Moment hierarchy for a compass-type model on the trillium lattice, K = (1, 1, 1)

Spins 1/2 with Pauli matrices σ = (X, Y, Z) sit on the infinite trillium lattice (a chiral cubic net with three triangles at each site). Its 3D cell has four sites (A1 to A3, B), and A3(−1,1,−1) is A3 shifted by (−1,1,−1) cells. Each cell's twelve bonds form three symmetry classes:
class 1, K₁ = 1: x-bonds A1–A2, A1–A3, A2–A3(−1,1,−1) (making chains)
class 2, K₂ = 1: x-bonds A1–A2(1,0,0), A1–A3(0,0,−1), A2–A3(−1,0,−1) (making triangles)
class 3, K₃ = 1: y-bonds A1–B(0,−1,0), A2–B, A3–B(1,−1,0); z-bonds A1–B, A2–B(0,0,−1), A3–B(0,−1,0) (making a connected net)
H = Σ K σᵞᵢσᵞⱼ counts each bond once. Here γ is the bond's own axis. Bound the ground-state energy per site, e.

Bounds and proved ranges are rounded outwards (lower ends down, upper ends up), and a tiny safety margin can shift even round values. Gaps and percentages come from the printed numbers.

Let k₁, k₂, k₃ be the means of ⟨σᵞσᵞ⟩ over each class. Then e = 0.75 k₁ + 0.75 k₂ + 1.5 k₃. A symmetry that permutes the bonds' axes permutes X, Y and Z with them, by a rotation that includes time reversal if the permutation is odd. A site's half of its bonds splits by axis into anticommuting sums, with norms (2, 0.5, 0.5) at A1 and (1.5, 1.5) at B. Their squares add, so e ≥ −(3/4)√(2² + 0.5² + 0.5²) − (1/4)√(1.5² + 1.5²) ≥ −2.1214.

Any state bounds e from above. These repeat a unit along the given cell vectors, perhaps with commuting or disjoint gates on top, so that interval arithmetic can evaluate them on the infinite lattice.
optimized unit | repeated by | e ≤
eight unentangled spins | (1,0,0) (0,1,0) (0,0,2) | −1.1524
eight spins with 24 commuting gates exp(−iθSᶻSᶻ), one a bond, in local axes | (1,0,0) (0,1,0) (0,0,2) | −1.2547
one 16-site cluster | (1,0,1) (1,0,−1) (0,2,0) | −1.2344
one 16-site cluster joined by four 4-site gates | (1,0,1) (1,0,−1) (0,2,0) | −1.2668

The matrix ⟨P†Q⟩ over any list of operators is positive semidefinite in every state. A ground state averaged over symmetries keeps its energy, so entries can be equated under translations and 6 point operations, and many vanish or coincide by spin symmetries and time reversal. Optimizing over the remaining entries, or moments, is a semidefinite program, whose dual certificate is verified in interval arithmetic. Lists are centred on A1 and B, with 1 included, and reach is the sum of an operator's sites' distances from the centre, in bonds. For example, with A1, A2, A2(1,0,0), B(0,−1,0) as sites 0 to 3, the matrix's real part includes
P \ Q | X₀ | X₁ | X₂ | iZ₀Y₃
X₀ | 1 | k₁ | k₂ | k₃
X₁ | k₁ | 1 | ⟨X₁X₂⟩ | 0
X₂ | k₂ | ⟨X₁X₂⟩ | 1 | 0
iZ₀Y₃ | k₃ | 0 | 0 | 1

rung | operators added (how many at each centre) | moments | e ≥ | relative gap to −1.2668 | uncertified k₁, k₂, k₃ | seconds
1 | X, Y, Z to reach 1 (21+21); H's own bond strings to reach 1 (6+6) | 14 | −1.5732 | 24% | −0.71, −0.39, −0.50 | <0.1
2 | X, Y, Z to reach 2 (93+93); H's own bond strings to reach 2 (9+9) | 72 | −1.5441 | 22% | −0.63, −0.33, −0.55 | <0.1
3 | other Pauli strings on bonds to reach 2 (72+72) | 150 | −1.4470 | 14% | −0.65, −0.33, −0.47 | 0.1
4 | products of spins two steps apart to reach 2 (324+324) | 1273 | −1.4324 | 13% | −0.64, −0.31, −0.48 | 0.9
5 | three-spin products to reach 2 (405+405) | 1273 | −1.4028 | 11% | −0.61, −0.30, −0.48 | 0.9
6 | H's own bond strings to reach 5 (126+126); other Pauli strings on bonds to reach 4 (480+480); three-spin products to reach 3 (1053+1053) | 6902 | −1.3579 | 7.2% | −0.65, −0.31, −0.43 | 77
Three-spin products live on connected triples.

Starting from rung 5's −1.4028, each group of operators is either dropped or extended by one shell, and the extensions' gains were used to choose rung 6:
operators | e ≥ if dropped | next reach (how many) | moments | e ≥ if extended
X, Y, Z | −1.4028 | not run | – | –
H's own bond strings | −1.4028 | 3 (33+33) | 1656 | −1.3902
other Pauli strings on bonds | −1.4068 | 3 (264+264) | 2579 | −1.3792
products of spins two steps apart | −1.4095 | not run | – | –
three-spin products | −1.4324 | 3 (1053+1053) | 3037 | −1.3658
Dropping three-spin products costs most, 0.0296 or 22% of that rung's gap. Of the extensions that were run, that of three-spin products gains most, 0.037 or 27% of that rung's gap. Adding other Pauli strings on bonds gained 0.0971 at first, but only 0.004 of that is lost by dropping them now.

Rung 6 raises the −2.1214 found by hand to −1.3579, with a separate certificate that isn't printed. So −1.3579 ≤ e ≤ −1.2668, which is 0.1144 to 0.2055 below the unentangled state's −1.1524. Diagonalizing 16 sites with periods (1,0,1) (1,0,−1) (0,2,0) gives an uncertified −1.2830. Minimizing and maximizing a mean under rung 5 and e ≤ −1.2668 bounds it too.
symmetry-averaged mean | rung 6, uncertified | best trial state | proved range
k₁ | −0.653 | −0.765 | −0.913 to −0.276
k₂ | −0.306 | −0.297 | −0.334 to −0.096
k₃ | −0.426 | −0.314 | −0.568 to −0.224

At other values of K₂, rung 5 and a state with commuting gates, its repeating unit and angles chosen afresh for each row, give these bounds, beside the rung's uncertified means:
K₂ | e ≥ | e ≤ | relative gap | k₁ | k₂ | k₃
0.25 | −1.2389 | −1.0961 | 13% | −0.58 | −0.27 | −0.50
0.5 | −1.2918 | −1.1468 | 13% | −0.59 | −0.29 | −0.50
0.75 | −1.3466 | −1.1999 | 12% | −0.59 | −0.30 | −0.49
1.25 | −1.4600 | −1.3107 | 11% | −0.62 | −0.31 | −0.47
1.5 | −1.5180 | −1.3677 | 11% | −0.63 | −0.31 | −0.47
2 | −1.6359 | −1.4840 | 10% | −0.64 | −0.32 | −0.45